Temple's inequality for a quartic single well

(a) A particle on the line has H = −d²/dx² + V with V = 9x⁴ − x³ + x²/2 − 9x (ħ²/2m = 1). E₀ is its lowest energy. Enclose E₀ from the mean and variance of H in simple states, with a proved bound on the next level.
(b) As in (a), with V = 9x⁴ − x³ + x² − 9x.
(c) As in (a), with V = 9x⁴ − x³ + 2x² − 9x.

Bounds are rounded outwards (lower ones down, upper ones up), ρ is rounded down, and energy variances are rounded up. Gaps and percentages come from the rounded numbers as printed.

(a) Let E₁ be the next level. The harmonic potential V₀ = 9x² − 9x has levels eₙ = 3(2n + 1) − 9/4. Since
  V − V₀ + 12/5 = 9x⁴ − x³ − 17x²/2 + 12/5 = 9(x² − x/18 − 1/2)² + (5/12)(x − 3/5)² + x²/18 ≥ 0
min–max gives E₁ ≥ 27/4 − 12/5 = 87/20.

If E₁ ≥ ρ, then (H − E₀)(H − ρ) ≥ 0, so a state of mean energy η < ρ and variance σ² gives Temple's bounds η − σ²/(ρ − η) ≤ E₀ ≤ η. Take ρ = 87/20.

For ψ = φ = e^(−5(x − 1/2)²/2), Hψ = (9x⁴ − x³ − 49x²/2 + 16x − 5/4)φ. Averaging over the normalized φ², x is Gaussian with mean 1/2 and variance 1/10, so ⟨x⟩ = 1/2, ⟨x²⟩ = 7/20, ⟨x³⟩ = 11/40, ⟨x⁴⟩ = 97/400, ⟨x⁵⟩ = 37/160, ⟨x⁶⟩ = 379/1600, ⟨x⁷⟩ = 823/3200 and ⟨x⁸⟩ = 9421/32000. Then
  (ψ, Hψ) = ⟨9x⁴ − x³ − 49x²/2 + 16x − 5/4⟩ = 873/400 − 11/40 − 343/40 + 8 − 5/4 = 33/400
  ‖Hψ‖² = ⟨81x⁸ − 18x⁷ − 440x⁶ + 337x⁵ + 2183x⁴/4 − 1563x³/2 + 1269x²/4 − 40x + 25/16⟩ = 763101/32000 − 7407/1600 − 4169/40 + 12469/160 + 211751/1600 − 17193/80 + 8883/80 − 20 + 25/16 = 94581/32000
so η = 33/400 and σ² = 94581/32000 − (33/400)² < 2.95. Thus E₀ ≥ 33/400 − 2.95/(87/20 − 33/400) > −0.61.

So −0.61 ≤ E₀ ≤ 0.09, a gap of 17% of the zero-point energy (4.22). Numerically (uncertified) E₀ ≈ −0.090. On the same scale the lower bound misses it by 12%, and the upper by 4.3%. Weinstein's η − σ, which is first order in σ, gives only E₀ ≥ −1.64 for this state.

(b) The harmonic potential V₀ = 289x²/25 − 1156x/125 has levels eₙ = (17/5)(2n + 1) − 1156/625. Since
  V − V₀ + 17/5 = 9x⁴ − x³ − 264x²/25 + 31x/125 + 17/5 = 9(x² − x/18 − 3/5)² + (121/625)(x − 10/11)² + 419x²/22500 ≥ 0
min–max gives E₁ ≥ 5219/625 − 17/5 = 3094/625.

Take ρ = 24/5.

For ψ = φ = e^(−5(x − 1/2)²/2), Hψ = (9x⁴ − x³ − 24x² + 16x − 5/4)φ. Averaging over the normalized φ², x is Gaussian with mean 1/2 and variance 1/10, so ⟨x⟩ = 1/2, ⟨x²⟩ = 7/20, ⟨x³⟩ = 11/40, ⟨x⁴⟩ = 97/400, ⟨x⁵⟩ = 37/160, ⟨x⁶⟩ = 379/1600, ⟨x⁷⟩ = 823/3200 and ⟨x⁸⟩ = 9421/32000. Then
  (ψ, Hψ) = ⟨9x⁴ − x³ − 24x² + 16x − 5/4⟩ = 873/400 − 11/40 − 42/5 + 8 − 5/4 = 103/400
  ‖Hψ‖² = ⟨81x⁸ − 18x⁷ − 431x⁶ + 336x⁵ + 1043x⁴/2 − 1531x³/2 + 316x² − 40x + 25/16⟩ = 763101/32000 − 7407/1600 − 163349/1600 + 777/10 + 101171/800 − 16841/80 + 553/5 − 20 + 25/16 = 94021/32000
so η = 103/400 and σ² = 94021/32000 − (103/400)² < 2.88. Thus E₀ ≥ 103/400 − 2.88/(24/5 − 103/400) > −0.38.

So −0.38 ≤ E₀ ≤ 0.26, a gap of 15% of the zero-point energy (4.18). Numerically (uncertified) E₀ ≈ 0.079. On the same scale the lower bound misses it by 11%, and the upper by 4.3%. Weinstein's η − σ, which is first order in σ, gives only E₀ ≥ −1.44 for this state.

(c) The harmonic potential V₀ = 121x²/9 − 242x/27 has levels eₙ = (11/3)(2n + 1) − 121/81. Since
  V − V₀ + 17/4 = 9x⁴ − x³ − 103x²/9 − x/27 + 17/4 = 9(x² − x/18 − 2/3)² + (19/36)(x − 2/3)² + 5/324 ≥ 0
min–max gives E₁ ≥ 770/81 − 17/4 = 1703/324.

Take ρ = 21/4.

For ψ = φ = e^(−5(x − 1/2)²/2), (H − 1)ψ = (9x⁴ − x³ − 23x² + 16x − 9/4)φ. Averaging over the normalized φ², x is Gaussian with mean 1/2 and variance 1/10, so ⟨x⟩ = 1/2, ⟨x²⟩ = 7/20, ⟨x³⟩ = 11/40, ⟨x⁴⟩ = 97/400, ⟨x⁵⟩ = 37/160, ⟨x⁶⟩ = 379/1600, ⟨x⁷⟩ = 823/3200 and ⟨x⁸⟩ = 9421/32000. Then
  (ψ, (H − 1)ψ) = ⟨9x⁴ − x³ − 23x² + 16x − 9/4⟩ = 873/400 − 11/40 − 161/20 + 8 − 9/4 = −157/400
  ‖(H − 1)ψ‖² = ⟨81x⁸ − 18x⁷ − 413x⁶ + 334x⁵ + 913x⁴/2 − 1463x³/2 + 719x²/2 − 72x + 81/16⟩ = 763101/32000 − 7407/1600 − 156527/1600 + 6179/80 + 88561/800 − 16093/80 + 5033/40 − 36 + 81/16 = 97661/32000
so η = 1 − 157/400 = 243/400 and σ² = 97661/32000 − (157/400)² < 2.9. Thus E₀ ≥ 243/400 − 2.9/(21/4 − 243/400) > −0.02.

So −0.02 ≤ E₀ ≤ 0.61, a gap of 15% of the zero-point energy (4.13). Numerically (uncertified) E₀ ≈ 0.399. On the same scale the lower bound misses it by 10%, and the upper by 5.1%. Weinstein's η − σ, which is first order in σ, gives only E₀ ≥ −1.10 for this state.